Euler–Rayleigh sums for a confined well in four dimensions

(a) A particle in four dimensions is kept in r < 1, with ψ = 0 at r = 1. It has H = p² − λv, with ħ = 1 and v = 1/r − 1. Enclose the coupling λ₁ above which it has a negative level. Also bound the next such coupling λ₂ with the same symmetry.
(b) Enclose the coupling λ₁ above which it has a negative level with angular momentum ℓ = 1. The rest is as in (a).

Bounds are rounded outwards (lower ones down, upper ones up). Gaps and percentages come from the rounded numbers as printed.

(a) The lowest state f is radial. Here ∇²f = f″ + 3f′/r, with weight r³. The wall sets f(1) = 0. The regular solution of −∇²f = λvf is Σ(−λ)ᵏfₖ, with f₀ = 1, and each rⁿ in vfₖ puts rⁿ⁺²/((n + 2)(n + 4)) into fₖ₊₁. With cₖ = fₖ(1), Σ(−λ)ᵏcₖ is entire of order ½ and equals Π(1 − λ/λⱼ). Newton's identities give sₖ = Σλⱼ⁻ᵏ, and sₖ^(−1/k) < λ₁ < sₖ₋₁/sₖ.

Order 1:
  f₁ = r/3 − r²/8
  c₁ = 1/3 − 1/8 = 5/24
  s₁ = c₁ = 5/24
so λ₁ ≥ 4.8.

Order 2:
  f₂ = r²/24 − 11r³/360 + r⁴/192
  c₂ = 1/24 − 11/360 + 1/192 = 47/2880
  s₂ = c₁s₁ − 2c₂ = 25/576 − 47/1440 = 31/2880
so λ₁ ≥ 9.63 and λ₁ ≤ 19.36.

Order 3:
  f₃ = r³/360 − 13r⁴/4320 + 103r⁵/100800 − r⁶/9216
  c₃ = 1/360 − 13/4320 + 103/100800 − 1/9216 = 3299/4838400
  s₃ = c₁s₂ − c₂s₁ + 3c₃ = 31/13824 − 47/13824 + 3299/1612800 = 4297/4838400
so λ₁ ≥ 10.4 and λ₁ ≤ 12.13.

Order 4:
  f₄ = r⁴/8640 − r⁵/6048 + 1219r⁶/14515200 − 1823r⁷/101606400 + r⁸/737280
  c₄ = 1/8640 − 1/6048 + 1219/14515200 − 1823/101606400 + 1/737280 = 1157/65028096
  s₄ = c₁s₃ − c₂s₂ + c₃s₁ − 4c₄ = 4297/23224320 − 1457/8294400 + 3299/23224320 − 1157/16257024 = 8153/101606400
so λ₁ ≥ 10.565 and λ₁ ≤ 11.068.

So 10.565 ≤ λ₁ ≤ 11.068, a gap of 4.7% of λ₁ itself. Numerically (uncertified) λ₁ ≈ 10.6247. On the same scale the lower bounds 4.800, 9.630, 10.400 and 10.565 miss it by 55%, 9.4%, 2.1% and 0.56%, and the upper bounds 19.360, 12.130 and 11.068 by 82%, 14% and 4.2%.

Removing the first term from s₂, which works best, gives λ₂ ≥ (31/2880 − 1/11.068²)^(−1/2) ≥ 19.6, against about 28.0 (uncertified).

(b) Writing ψ = rYf(r), with Y a spherical harmonic, makes f a radial function in 6 dimensions, with ∇²f = f″ + 5f′/r and weight r⁵. The regular solution of −∇²f = λvf is Σ(−λ)ᵏfₖ, with f₀ = 1, and each rⁿ in vfₖ puts rⁿ⁺²/((n + 2)(n + 6)) into fₖ₊₁.

Order 1:
  f₁ = r/5 − r²/12
  c₁ = 1/5 − 1/12 = 7/60
  s₁ = c₁ = 7/60
so λ₁ ≥ 8.5.

Order 2:
  f₂ = r²/60 − 17r³/1260 + r⁴/384
  c₂ = 1/60 − 17/1260 + 1/384 = 233/40320
  s₂ = c₁s₁ − 2c₂ = 49/3600 − 233/20160 = 23/11200
so λ₁ ≥ 22 and λ₁ ≤ 56.9.

Order 3:
  f₃ = r³/1260 − 19r⁴/20160 + 649r⁵/1814400 − r⁶/23040
  c₃ = 1/1260 − 19/20160 + 649/1814400 − 1/23040 = 1201/7257600
  s₃ = c₁s₂ − c₂s₁ + 3c₃ = 23/96000 − 233/345600 + 1201/2419200 = 187/3024000
so λ₁ ≥ 25.2 and λ₁ ≤ 33.3.

So 25.2 ≤ λ₁ ≤ 33.3, a gap of 30% of λ₁ itself. Numerically (uncertified) λ₁ ≈ 26.72. On the same scale the lower bounds 8.5, 22.0 and 25.2 miss it by 68%, 18% and 5.7%, and the upper bounds 56.9 and 33.3 by 113% and 25%.

Removing the first term from s₃, which works best, gives λ₂ ≥ (187/3024000 − 1/33.3³)^(−1/3) ≥ 30.6, against about 52.2 (uncertified).